Local-energy lower bounds in the S sector of charges −3, −1, +5 with masses 4, 1, 6

Particles 1, 2 and 3 have charges −3, −1, +5 and masses 4, 1, 6, and move in continuous space. With ħ = 1,
H = p₁²/8 + p₂²/2 + p₃²/12 − 15/r₁ − 5/r₂ + 3/r₁₂,
where r₁ and r₂ are measured from particle 3 and p₃ = −p₁ − p₂.
The S sector has L = 0 and even parity. Its continuum starts at E∞ = −270, the 1s energy of the pair (1, 3), whose reduced mass is 2.4. Bound the bottom E₁ of its spectrum from below without knowing any higher level, with gaps relative to the binding energy B = E∞ − E₁.

Bounds and the final range are rounded outwards (lower ends down, upper ends up). Gaps come from the printed numbers.

Barta's inequality. Take φ = exp(−S), which needn't be normalizable. Writing ψ = φf gives ⟨H⟩ = ∫ |φ|² Σᵢ|∇ᵢf|²/(2mᵢ) + ⟨Hφ/φ⟩, so E₁ is at least the infimum of the local energy Hφ/φ = V + Σᵢ(ΔᵢS − |∇ᵢS|²)/(2mᵢ). The poles of the potential V cancel if S's slope in each distance is exactly that pair's reduced mass times its attraction, here 2.4 × 15, (6/7) × 5 and −0.8 × 3. That gives S₀ = 36r₁ + (30/7)r₂ − 2.4r₁₂ and, with θᵢ the angle at particle i,
Hφ/φ = −9951/35 + 21.6 cos θ₁ + (72/7) cos θ₂ − (180/7) cos θ₃.
This is least on a straight line, since a stationary triangle would need all three cosines' coefficients to share a strict sign. With particle 1, 2 or 3 in the middle it is −11247/35, −2091/7 or −1587/7, so E₁ ≥ −11247/35. Dropping the repulsion and p₃² gives −462.5, which is worse. From above, 111 Hylleraas terms give E₁ ≤ −271.8305, which sets the scale B ≈ 1.831.

Cubic corrections. Take S = S₀ + P/(ℓ² + r₁² + r₂²) with ℓ = 0.06, where the cubic P leaves those slopes unchanged wherever two particles meet. Hφ/φ is concave in P, so the best P solves a convex problem. Its terms were dropped one at a time, always the one least missed on a sample of triangles. The table admits them in the reverse order, and gives the best bound so far:
term added | E₁ ≥ | gap/B
r₂(r₁² − r₁₂²) | −11247/35 | 27
r₂² | −315.1 | 24
r₁³ | −301.2 | 16
[r₁r₂(r₁ + r₂ − r₁₂) + r₁₂(r₁² + r₂²)/2] | −280.14 | 4.5
r₂³ | −279.25 | 4.1
r₁(r₂² − r₁₂²) | −278.16 | 3.5
r₁₂³ | −275.55 | 2.0
r₁² | −273.78 | 1.1
r₁₂² | −273.65 | 0.99
r₁₂(r₁² − r₂²) | −273.65 | 0.99
With all the terms, ℓ = 0.1 gives −273.96, ℓ = 0.3 gives −280.04 and ℓ = 0.6 gives −287.7.

Certificates. Clearing denominators turns Hφ/φ − E into a polynomial of degree 11, and its Bernstein coefficients are checked to be nonnegative on boxes of size and shape that cover all triangles, however large. With P's coefficients rounded, which can cost a little,
P = 0.1r₂² − 3.9r₁³ − 2.6r₂(r₁² − r₁₂²) proves E₁ ≥ −301.2;
P = 0.0491r₂² − 4.76r₁³ − 1.78r₂(r₁² − r₁₂²) + 1.09[r₁r₂(r₁ + r₂ − r₁₂) + r₁₂(r₁² + r₂²)/2] proves E₁ ≥ −280.19;
P = 0.2538r₁² + 0.1315r₂² − 3.981r₁³ − 1.824r₂³ − 0.7308r₁₂³ − 1.13r₁(r₂² − r₁₂²) − 2.356r₂(r₁² − r₁₂²) + 1.844[r₁r₂(r₁ + r₂ − r₁₂) + r₁₂(r₁² + r₂²)/2] proves E₁ ≥ −273.79. On a few triangles, the local energy of S₀ compares as follows with that for the last P, whose three parts use the unrounded slopes:
r₁, r₂, r₁₂ | Hφ/φ for S₀ | S's three slopes | V | terms linear in S | quadratic term | Hφ/φ
0.02, 0.04, 0.02 | −321.3 | 36.7, 4.49, −1.66 | −725.000 | 792.483 | −328.947 | −261.464
0.02, 0.04, 0.04 | −276.3 | 36.7, 4.86, −1.29 | −800.0 | 858.5 | −293.6 | −235.1
0.02, 0.1, 0.12 | −226.7 | 36.1, 3.23, 0.193 | −775.0 | 778.2 | −260.0 | −256.8
0.04, 0.02, 0.02 | −298.7 | 35.8, 4.64, −1.83 | −475.0 | 518.7 | −300.9 | −257.2
0.04, 0.06, 0.08 | −254.0 | 35.5, 4.43, −0.561 | −420.8 | 423.2 | −261.5 | −259.1
0.04, 0.2, 0.2 | −274.6 | 35.7, 2.01, 0.752 | −385.0 | 384.5 | −272.0 | −272.5
0.1, 0.04, 0.08 | −284.3 | 32.5, 4.93, −0.923 | −237.5 | 260.7 | −247.1 | −223.9
0.12, 0.16, 0.2 | −263.1 | 33.0, 3.54, 0.325 | −141.3 | 129.4 | −237.2 | −249.1

What holds the cubic bound down at ℓ = 0.06. The dual optimum (uncertified) is a distribution over the triangles where Hφ/φ is least. Each row merges nearby triangles and shows the heaviest:
weight | r₁, r₂, r₁₂
69% | infinitely large, as ≈ 0 : 1.00 : 1.00 (flat)
23% | 0.038, 0.129, 0.146
4% | 0.0222, 0.0896, 0.0674 (flat)
3% | infinitely large, as 1.00 : 1.00 : ≈ 0 (flat)
1% | 0.0383, 0.0411, 0.0028 (flat)
< 1% | all others

Higher degrees. Take S = S₀ + P/(ℓ² + r₁² + r₂²)ⁿ, with P of degree 2n + 1 and ℓ from a coarse scan:
n | coefficients | ℓ | E₁ ≥ | gap/B | seconds
1 | 10 | 0.06 | −273.65 | 0.99 | 0.7
2 | 40 | 0.06 | −271.951 | 0.066 | 9
3 | 98 | 0.06 | −271.85 | 0.011 | 60
So −271.85 ≤ E₁ ≤ −271.8305. The binding energy lies between 1.8305 and 1.8500.